A renormalized lower bound for a spin-½ chain with XXZ and ZX terms

Each site n ∈ ℤ has a spin ½, with Pauli matrices Xₙ, Yₙ, Zₙ, and

H = Σₙ [XₙXₙ₊₁Zₙ₊₂ + 0.5 ZₙXₙ₊₁].

Bound the ground-state energy per site, e, by consistent marginals that a matrix-product tensor compresses.

Bounds are rounded outwards (lower ones down, upper ones up). Gaps come from the printed numbers.

Take the matrix-product state with A(↑) = [[5, −4], [4, 2]] and A(↓) = [[9, 2], [−2, 1]]. On the entries 11, 12, 22 of a symmetric M, its transfer map M → ΣAMAᵀ is [[106, −4, 20], [2, −1, −6], [20, 12, 5]], with leading eigenvalue 109.80. Contracting with the left and right fixed points [[0.839, −0.006], [−0.006, 0.161]] and [[0.839, 0.006], [0.006, 0.161]] (shown rounded) gives ⟨XₙXₙ₊₁Zₙ₊₂⟩ = −0.4488 and ⟨ZₙXₙ₊₁⟩ = −0.5428, so e ≤ −0.720. Bond dimension χ = 48 gives e ≤ −0.777. The best product state found has −0.625, which puts the correlation energy at about 0.152. Gaps to −0.777, in brackets below, are fractions of that.

Minimizing the energy over density matrices of a window whose left and right marginals agree gives e ≥ −1.119 on 3 sites (225%), −1.00001 on 4 (147%), −0.844 on 5 (44%), −0.830 on 6 (35%) and −0.820 on 7 (28%), the last in 2 s.

Beyond six sites, keep only ω = (1⊗W⊗1)ρ(1⊗W⊗1)ᵀ, of side 4χ², where W sends the inner spins to the product of their matrices: ↑↑ → [[9, −28], [28, −12]], ↑↓ → [[53, 6], [32, 10]], ↓↑ → [[53, −32], [−6, 10]], ↓↓ → [[77, 20], [−20, −3]], and so on. If R and L multiply in one more spin's matrix on the right and on the left, the next length's ω′ ⪰ 0 has tr_right ω′ = (1⊗R)ω(1⊗R)ᵀ and tr_left ω′ = (L⊗1)ω(L⊗1)ᵀ. The true state meets all these conditions whatever the tensor, so each entry below is a lower bound on e. A column ends when it stalls, closes the gap or grows costly.

sites | side of ρ | the tensor above | a χ = 3 tensor with energy −0.749 | a χ = 4 tensor with energy −0.754
8 | 256 | −0.829 (34%), 0.1 s | −0.821 (29%), 0.4 s | −0.807 (20%), 2 s
12 | 4096 | −0.829 (34%), 0.2 s | −0.819 (28%), 1 s | −0.804 (18%), 8 s
16 | 65536 | not run | −0.819 (28%), 2 s | −0.804 (18%), 15 s

Compression leaves a gap of 0.027 at best in this table, 1.6 times smaller than the 0.043 of seven full sites. A random χ = 2 tensor gives −0.830 (35%) on 12 sites. Altogether −0.804 ≤ e ≤ −0.777. The lower bound comes from the table's entry for 16 sites and χ = 4, and the upper from the state with χ = 48, by separate certificates that are not printed.

uncertified mean | optimum on 16 sites, χ = 4 | a trial state of large χ
XₙXₙ₊₁Zₙ₊₂ | −0.5108 | −0.4841
ZₙXₙ₊₁ | −0.5846 | −0.5876